Anisotropic Rabi model: lowest level of a sector

A doublet (σz = ±1, σ₊ = σ₋† = |↑⟩⟨↓|) couples to an untruncated oscillator a. In units of a's quantum,
H = a†a + 0.25σz + 0.6(aσ₊ + a†σ₋) + 0.4(a†σ₊ + aσ₋).
Enclose the lowest energy E among the states that H connects to |0,↓⟩ (no quanta).

Bounds, which may include a small safety margin, are rounded outwards (lower ones down, upper ones up). Gaps, misses and percentage errors come from the printed numbers.

aσ₊ annihilates |0,↓⟩, and a†σ₊ and a†σ₋ alternately generate |0,↓⟩, |1,↑⟩, |2,↓⟩, |3,↑⟩, |4,↓⟩, …. In this chain d(n) = ⟨n|H|n⟩ and β(n) = ⟨n−1|H|n⟩², counting sites from 0.
|2j,↓⟩: d(2j) = 2j − 0.25, β(2j) = 0.36(2j).
|2j+1,↑⟩: d(2j+1) = (2j+1) + 0.25 = 2j + 1.25, β(2j+1) = 0.16(2j+1).
Thus d = −0.25, 1.25, 1.75, 3.25, 3.75, 5.25, 5.75, 7.25, … and β = 0, 0.16, 0.72, 0.48, 1.44, 0.8, 2.16, 1.12, ….

For any weight q > 0, a link can lower the energy by at most qψ(n)² + (β/q)ψ(n−1)², by a completed square. So H ≥ diag R, with R(n) = d(n) − q(n) − β(n+1)/q(n+1) and q(0) = 0. The weights q(2j) = 2j and q(2j+1) = 2j+1 give
R(2j) = 2j − 0.25 − 2j − 0.16 = −0.41,
R(2j+1) = 2j + 1.25 − (2j+1) − 0.36 = −0.11.
So R = −0.41, −0.11, −0.41, −0.11, −0.41, … and E ≥ R(0) = −0.41.

Now keep sites 0 to 4 exact. For the tail, q(2j) = 0.8(2j) and q(2j+1) = 0.8(2j+1) give
R(2j) = 2j − 0.25 − 0.8(2j) − 0.2 = 0.4j − 0.45,
R(2j+1) = 2j + 1.25 − 0.8(2j+1) − 0.45 = 0.4j.
Beyond site 4, R(n) ≥ R(6) = 0.75 ≥ x = −0.3768, so there the pivots of H − x, eliminated inwards by p(n) = d(n) − x − β(n+1)/p(n+1), are at least q(n). From q(5) = 4, rounding down:
p(4): 4.1268 − 0.8/4 → 3.9268
p(3): 3.6268 − 1.44/3.9268 → 3.26
p(2): 2.1268 − 0.48/3.26 → 1.9795
p(1): 1.6268 − 0.72/1.9795 → 1.263
p(0): 0.1268 − 0.16/1.263 → 0.0001
All are positive, so E ≥ −0.3768. The state ψ = (100, −32, 14, −3, 1) has Σψ² = 11230 and Σdψ² = −2500 + 1280 + 343 + 29.25 + 3.75 = −844, and the links subtract 2(3200√0.16 + 448√0.72 + 42√0.48 + 3√1.44) ≥ 3385.6, so ⟨H⟩ ≤ (−844 − 3385.6)/11230 ≤ −0.3766.

The coupling lowers the level by S = d(0) − E ≈ 0.127. Each row is a separate certificate, whose pivots keep more digits than the worked ones.
last site kept | lower (pivots) | upper (chain cut there) | gap/S | time
1 | −0.386 | −0.349 | 0.29 | 4 ms
2 | −0.3776 | −0.3744 | 0.025 | 3 ms
3 | −0.37676 | −0.37644 | 0.0025 | 3 ms
4 | −0.376688 | −0.376674 | 1.1e-4 | 4 ms
5 | −0.37668445 | −0.37668361 | 6.6e-6 | 4 ms
6 | −0.376684275 | −0.376684251 | 1.9e-7 | 5 ms

The bound −0.41 misses by 26% of S, of which 81% is ⟨R⟩ − R(0) and 19% the dropped squares. Uncertified, ⟨a†a⟩ ≈ 0.125 and ⟨σz⟩ ≈ −0.819.

Second-order perturbation theory about site 0 gives −0.25 − 0.16/1.5 ≈ −0.3567, which is too high by 16% of S. Fourth order adds (0.16/1.5²)(0.16/1.5 − 0.72/2) ≈ −0.0180, and the sum, −0.3747, is too high by 1.6% of S. Without the odd links (rotating-wave approximation) the lowest level is the unpaired |0,↓⟩, at −0.25, which is too high by 100% of S.

With the couplings scaled by λ, new round weights, and the miss and S taken from each row's upper bound:
λ | bound from the least R | E | its miss/S
0.25 | −0.26000 | [−0.25674, −0.25673] | 49%
0.5 | −0.2900 | [−0.2779, −0.2778] | 44%
1.5 | −0.6100 | [−0.5980, −0.5979] | 3.5%
2 | −1.0500 | [−0.9974, −0.9973] | 7.1%
3 | −2.615 | [−2.258, −2.257] | 18%